Building the Kantorovich potential of three electrons on 10 sites of a triangular lattice

A finite lattice model has three electrons, at most one per site. Along two unit vectors at 60°, the sites are A (2,0), B (3,0), C (0,1), D (1,1), E (2,1), F (0,2), G (1,2), H (2,2), J (0,3), K (1,3):

     A B
  C D E
   F G H
    J K

The screened pair energy 200 exp(−r/3)/r is rounded to w = 143, 65, 51, 31, 25 at squared distances r² = 1, 3, 4, 7, 9. The mean occupations are ρ = A 0.2, B 0.2, C 0.2, D 0.2, E 0.8, F 0.2, G 0.2, H 0.2, J 0.2, K 0.6. A plan is a mixture of configurations (lists of occupied sites) with these means, and V is the least mean repulsion of any plan. No quantum state with these occupations has less.

The pair energies are
    B  C   D   E   F   G   H   J   K
A 143 65 143 143  51  65  51  31  31
B     31  65 143  31  51  65  25  31
C        143  51 143  65  31  51  31
D            143 143 143  65  65  51
E                 65 143 143  51  65
F                    143  51 143  65
G                        143 143 143
H                             65 143
J                                143

Given any potential u on the sites, call a configuration's repulsion minus its sum of u its net energy. If c is the lowest of the 120 net energies, averaging gives V ≥ c + Σ u_i ρ_i. Start from u = 0. The lowest configuration is BCK, so V ≥ c = 31 + 31 + 31 = 93.

If every lowest configuration has at most k electrons in a set S, but ρ(S) > k, raising u on S by δ gains δ(ρ(S) − k), until a fuller configuration ties. Each step scans many sets for an S with a large gain. It lists the configurations that are lowest, then one that ties with them soonest and its present net energy.
1. S = DEG has ρ = 1.2 but gets none from BCK. BCG has 1 there, at 147, so δ = 54. Now u = (0, 0, 0, 54, 54, 0, 54, 0, 0, 0), c = 93, V ≥ 157.8.
2. S = ADEFG has ρ = 1.6 but gets at most 1 from BCG, BCK, BDK, CEK. ACG has 2 there, at 195 − 54 = 141, so δ = 48. Now u = (48, 0, 0, 102, 102, 48, 102, 0, 0, 0), c = 45, V ≥ 186.6.
3. S = BEGHJK has ρ = 2.2 but gets at most 2 from ACG, BCG, BDK, CEK, EFK. BEJ has 3 there, at 219 − 102 = 117, so δ = 72. Now u = (48, 72, 0, 102, 174, 48, 174, 72, 72, 72), c = −99, V ≥ 201.
4. S = AH has ρ = 0.4 but gets none from BCG, BDK, BEJ, BGJ, CEK, EFK. AHJ has 2 there, at 147 − 48 − 72 − 72 = −45, so δ = 54/2 = 27. Now u = (75, 72, 0, 102, 174, 48, 174, 99, 72, 72), c = −99, V ≥ 211.8.
5. S = DEGH has ρ = 1.4 but gets 1 from AHJ, BCG, BDK, BEJ, BGJ, CEK, EFK. AGH has 2 there, at 259 − 75 − 174 − 99 = −89, so δ = 10. Now u = (75, 72, 0, 112, 184, 48, 184, 109, 72, 72), c = −109, V ≥ 215.8.

The lowest configurations can now be mixed into ρ, and such a plan attains the bound:
probability | configuration | repulsion | sum of u
0.2 | AGH | 65 + 51 + 143 = 259 | 368
0.2 | BEJ | 143 + 25 + 51 = 219 | 328
0.2 | CEK | 51 + 31 + 65 = 147 | 256
0.2 | DEK | 143 + 51 + 65 = 259 | 368
0.2 | EFK | 65 + 65 + 65 = 195 | 304
Hence V = 0.2·259 + 0.2·219 + 0.2·147 + 0.2·259 + 0.2·195 = 215.8, which is 127.24 below the mean field, Σ_{i<j} w_ij ρ_i ρ_j = 343.04. Relative to that 127.24, the gap was 97% initially, 46% after step 1, 12% after step 3 and 3.1% after step 4.